Is there a gap in a four-state chain with the moves 02 ↔ 20, 13 ↔ 22 and 23 ↔ 32?

Each site of an infinite chain has the states |0⟩, |1⟩, |2⟩, |3⟩, and H = Σhᵢ, where hᵢ acts on 2 consecutive sites as P₁ + P₂ + P₃ + 2P₄, with orthogonal projectors on
P₁: |02⟩ − 2|20⟩
P₂: |13⟩ + 3|22⟩
P₃: 3|23⟩ − |32⟩
P₄: |21⟩
Bound Δ, the infimum of the positive spectrum over all finite defects and domain walls between zero-energy states.

All bounds are rounded outwards (lower ones down, upper ones up). The percentage width comes from the printed bounds.

The moves conserve the counts 2N(1) + N(2) and N(1) − N(3). Up to period 3, the repeating patterns on which no term acts are 0, 1, 3, 01, 03, 001, 003, 011, 031 and 033.

Upper bounds. H maps a finite defect in such patterns only to other shapes and positions of it, and any positive level among these is at least Δ. A search of hundreds of defects for low levels gave these examples:
- …111 3 111… and …111 22 111… form a closed class, which stays in place. On it 10H = [[1,3], [3,29]]. Here the lowest level is (15 − √205)/10 ≤ 0.06822.
- …111 30 111…, …111 220 111…, …111 202 111…, …111 022 111… and …111 013 111… form a closed class, which stays in place. On it 10H = [[1,3,0,0,0], [3,17,−4,0,0], [0,−4,30,−4,0], [0,0,−4,31,3], [0,0,0,3,1]]. Here the lowest level is at most 0.04376.
- …111 3000 111… belongs to a closed class of 14 shapes, which stays in place. Here the lowest level is at most 0.03948.
- …0101 3 000… reaches more than 1000 shapes. Keeping 3, 10, 40, 200, 1000 of them, always adding the narrowest neighbour (widths up to 3, 4, 8, 19, 44), and minimizing ⟨H²⟩/⟨H⟩, which ignores zero modes, gives Δ ≤ 0.144, 0.0423, 0.0384, 0.0380, 0.0380.

On 3 sites, h₁+h₂ splits the strings on which it acts into connected classes. Those with the lowest nonzero levels are:
002 020 200: [[1,−2,0], [−2,5,−2], [0,−2,4]]/5, eigenvalues 0, 3/5, 7/5
013 022 130 202 220: [[1,3,0,0,0], [3,11,0,−4,0], [0,0,1,0,3], [0,−4,0,10,−4], [0,0,3,−4,17]]/10, characteristic polynomial x(1250x⁴ − 5000x³ + 6175x² − 2350x + 87), eigenvalues 0, 0.0414, 0.624, 1.38, 1.96
021 201: [[11,−2], [−2,4]]/5, characteristic polynomial 5x² − 15x + 8, eigenvalues (15 − √65)/10, (15 + √65)/10
023 032 203: [[11,−3,−4], [−3,1,0], [−4,0,8]]/10, characteristic polynomial x(50x² − 100x + 41), eigenvalues 0, (10 − 3√2)/10, (10 + 3√2)/10
123 132 213 222: [[9,−3,0,0], [−3,2,0,3], [0,0,21,3], [0,3,3,18]]/10, characteristic polynomial 500x⁴ − 2500x³ + 3990x² − 2070x + 81, eigenvalues 0.0425, 0.998, 1.66, 2.30
131 221: [[1,3], [3,29]]/10, characteristic polynomial 5x² − 15x + 1, eigenvalues (15 − √205)/10, (15 + √205)/10
133 223 232 313 322: [[1,3,0,0,0], [3,18,−3,0,0], [0,−3,10,0,−3], [0,0,0,1,3], [0,0,−3,3,10]]/10, characteristic polynomial x(10000x⁴ − 40000x³ + 50100x² − 20200x + 829), eigenvalues 0, 0.0461, 0.717, 1.28, 1.95
233 323 332: [[9,−3,0], [−3,10,−3], [0,−3,1]]/10, eigenvalues 0, 7/10, 13/10

Lower bounds. Let εₘ be the least nonzero level of m consecutive terms with open ends. Terms more than 1 apart commute, so their products are ≥ 0, and ‖h‖ ≤ 2. Squaring the block and adding its translates, as Knabe did, then gives Δ ≥ (mεₘ − 2)/(m − 1), which no length below makes positive. More flexibly, a semidefinite program makes Σᵢⱼhᵢhⱼ/(m − |i − j|) − γΣhᵢ/m + Y⊗1 − 1⊗Y ≥ 0 on the block, where Y acts on the excited states of m − 1 terms, within each class of strings that they connect. Over all translates Y cancels and only distant products are missing, so H² ≥ γH and Δ ≥ γ.
m | largest matrix | εₘ ≥ | in the class of | unknowns in Y | γ | seconds
2 | 5 | 0.0413 | 013 | 4 | fails (≈ −0.98) | 0.02
3 | 12 | 0.0388 | 0013 | 57 | fails (≈ −0.060) | 0.07
4 | 30 | 0.0381 | 00013 | 541 | 0.00950 | 0.7
5 | 76 | 0.0379 | 000013 | 4609 | 0.0286 | 21
6 | 196 | 0.0378 | 0000013 | – | not run | 0.8

What mattered at m = 4. Each version of that inequality is limited by a worst block state (uncertified), whose products at distance 0, 1, … add up to about the best γ, in units of its energy. With Y = 0 it has 36, 35, 21, 8% of its energy on successive terms (averaged over degenerate states), whereas Y forces equal shares.
version | % of its energy in the leading parts of h | products by distance | γ
Y = 0 | P₂: 63, P₄: 37 | 1.365, −1.723, ≈0, ≈0 | none
no products beyond distance 1 | P₁: 66, P₂: 34 | 1.000, −1.216 | none
full | P₁: 61, P₂: 39, the rest: <1 | 1.0001, −1.0287, 0.0374, 0.0007 | 0.00950

So 0.0286 ≤ Δ ≤ 0.0380, a width of 25% of the upper bound.